A particle in a polyomino of 20 squares

· · · A · ·
· · B C D E
F G H I · ·
J K L M N ·
O P Q R · ·
· · S T · ·

A to T are unit squares. Bound the lowest eigenvalue λ of the continuum −∇² in the lettered region, with ψ = 0 on its walls. Then bound the probabilities of some well-occupied squares.

Bounds, including those on probabilities, are rounded outwards (lower ones down, upper ones up). Gaps and the probabilities' ranges come from the printed bounds.

Enlarging the region lowers λ, so the enclosing 6×6 box gives λ ≥ π²(1/36 + 1/36) ≥ 0.5483. Rounding it into a disc of the same area 20 also lowers it (Faber–Krahn), so λ ≥ 2.4048²π/20 ≥ 0.9084. Along a wall-to-wall chord of length ℓ, the kinetic energy is at least π²/ℓ² per unit probability. Summed over the axis-parallel chords through a point, 1/ℓ² is 1/36 + 1/25 = 61/900 in M; 1/25 + 1/25 = 2/25 in L; 1/36 + 1/16 = 13/144 in C, I and R; 1/25 + 1/16 = 41/400 in B, H and Q; 1/25 + 1/9 = 34/225 in J and K; 1/16 + 1/9 = 25/144 in F, G, O and P; and no less in A, D, E, N, S and T. So λ ≥ 61π²/900 ≥ 0.6689.

The inscribed 4×3 rectangle FGHIJKLMOPQR gives λ ≤ 25π²/144 ≤ 1.714. A better trial state mixes the normalized ground states of two rectangles, each extended by zero: u₁ on FGHIJKLMOPQR (4×3, level 1.714) and u₂ on BCHILMQRST (2×5, level 2.863). Where they overlap, (∫uᵢuⱼ, ∫∇uᵢ·∇uⱼ) is (0.543, 0.550) for u₁u₂. These are rounded to the safe side, and ψ = 10u₁ + 3u₂ has ∫ψ² ≥ 141.58 and ∫|∇ψ|² ≤ 230.167, so λ ≤ 1.626.

Hersch's method gives each shared edge its own number p, and adds p∫ψ² over that edge to the energy on one side and −p∫ψ² on the other, which changes nothing in total. Each square then separates into intervals with these Robin coefficients at their ends (∞ at walls), and λ is at least the lowest square's level. The table gives each interval's two coefficients and its ground state, with rounded constants and coordinates measured within the square, and adds up the exact levels, each rounded down.

square | x ends: ground state | y ends: ground state | level ≥
A | (∞, ∞): sin(πx) | (−2.93, ∞): sinh(2.91(1−y)) | 9.869 − 8.485 = 1.384
B | (∞, 0.26): sin(1.72x) | (−1.49, ∞): sinh(1.27(1−y)) | 2.961 − 1.623 = 1.338
C | (−0.26, 2.92): sin(0.987(1−x) + 0.33) | (−0.57, 2.93): sin(0.618(1−y) + 0.21) | 0.974 + 0.381 = 1.355
D | (−2.92, 2.93): sinh(2.92(1−x) + 3.2) | (∞, ∞): sin(πy) | −8.527 + 9.869 = 1.342
E | (−2.93, ∞): sinh(2.91(1−x)) | (∞, ∞): sin(πy) | −8.485 + 9.869 = 1.384
F | (∞, −0.89): sin(0.568x) | (−0.63, ∞): sin(1.02(1−y)) | 0.322 + 1.031 = 1.353
G | (0.89, −0.52): sinh(0.288x + 0.34) | (−0.47, ∞): sin(1.20(1−y)) | −0.083 + 1.431 = 1.348
H | (0.52, 0.43): cos(0.937x − 0.51) | (−0.34, 1.49): sin(0.679(1−y) + 0.43) | 0.877 + 0.461 = 1.338
I | (−0.43, ∞): sin(1.24(1−x)) | (−0.48, 0.57): sinh(0.422(1−y) + 0.95) | 1.527 − 0.179 = 1.348
J | (∞, −0.93): sin(0.455x) | (0.64, 0.63): cos(1.07y − 0.54) | 0.207 + 1.146 = 1.353
K | (0.93, −0.18): cos(0.681x − 0.94) | (0.48, 0.47): cos(0.938y − 0.47) | 0.463 + 0.879 = 1.342
L | (0.18, 0.55): cos(0.813x − 0.22) | (0.38, 0.34): cos(0.824y − 0.43) | 0.660 + 0.678 = 1.338
M | (−0.55, 2.93): sin(0.650(1−x) + 0.22) | (0.52, 0.48): cos(0.960y − 0.50) | 0.423 + 0.921 = 1.344
N | (−2.93, ∞): sinh(2.91(1−x)) | (∞, ∞): sin(πy) | −8.485 + 9.869 = 1.384
O | (∞, −0.88): sin(0.593x) | (∞, −0.64): sin(1.00y) | 0.351 + 1.005 = 1.356
P | (0.88, −0.5): sinh(0.231x + 0.27) | (∞, −0.48): sin(1.19y) | −0.054 + 1.407 = 1.353
Q | (0.5, 0.48): cos(0.951x − 0.48) | (1.63, −0.38): sin(0.664y + 0.39) | 0.904 + 0.441 = 1.345
R | (−0.48, ∞): sin(1.19(1−x)) | (0.93, −0.52): sinh(0.255y + 0.28) | 1.407 − 0.065 = 1.342
S | (∞, 0.58): sin(1.87x) | (∞, −1.63): sinh(1.46y) | 3.501 − 2.146 = 1.355
T | (−0.58, ∞): sin(1.08(1−x)) | (∞, −0.93): sin(0.455y) | 1.159 + 0.207 = 1.366

Hence λ ≥ 1.338, set by B, H and L. Subdividing tightens this. Each row below uses the optimal p on its grid for the lower bound, and Rayleigh–Ritz with piecewise biquadratic functions for the upper one. Graded parts grow as 1:3:5:… from both ends.

parts per side | numbers p | functions | lower | upper | gap/upper | time
1 | 27 | 55 | 1.344 | 1.441 | 6.7% | 9 ms
2 equal | 134 | 269 | 1.377 | 1.431 | 3.8% | 20 ms
4 equal | 588 | 1177 | 1.401 | 1.427 | 1.8% | 60 ms
8 equal | 2456 | 4913 | 1.413 | 1.425 | 0.84% | 0.3 s
8 graded | 2456 | 4913 | 1.4180 | 1.4237 | 0.40% | 0.3 s
16 graded | 10032 | 20065 | 1.4218 | 1.4235 | 0.12% | 1.3 s

The certificate's 1.338 closes 83% of the gap between Faber–Krahn's 0.9084 and the upper bound 1.4235.

Add a potential ±v where the ground state has probability P. As a trial state it gives λ(±v) ≤ λ ± vP, so with λ ≤ 1.4235, Hersch's lower bounds on λ(+v) and λ(−v) confine P.

place | v | λ(+v) ≥ | λ(−v) ≥ | proved range of P | best trial state
L | 0.5 | 1.5344 | 1.2965 | 22.1% to 25.4% | 23.8%
K | 0.2 | 1.4542 | 1.3851 | 15.3% to 19.2% | 17.3%
H | 0.5 | 1.4735 | 1.3588 | 10.0% to 13.0% | 11.4%
Q | 0.5 | 1.4718 | 1.3607 | 9.6% to 12.6% | 11.0%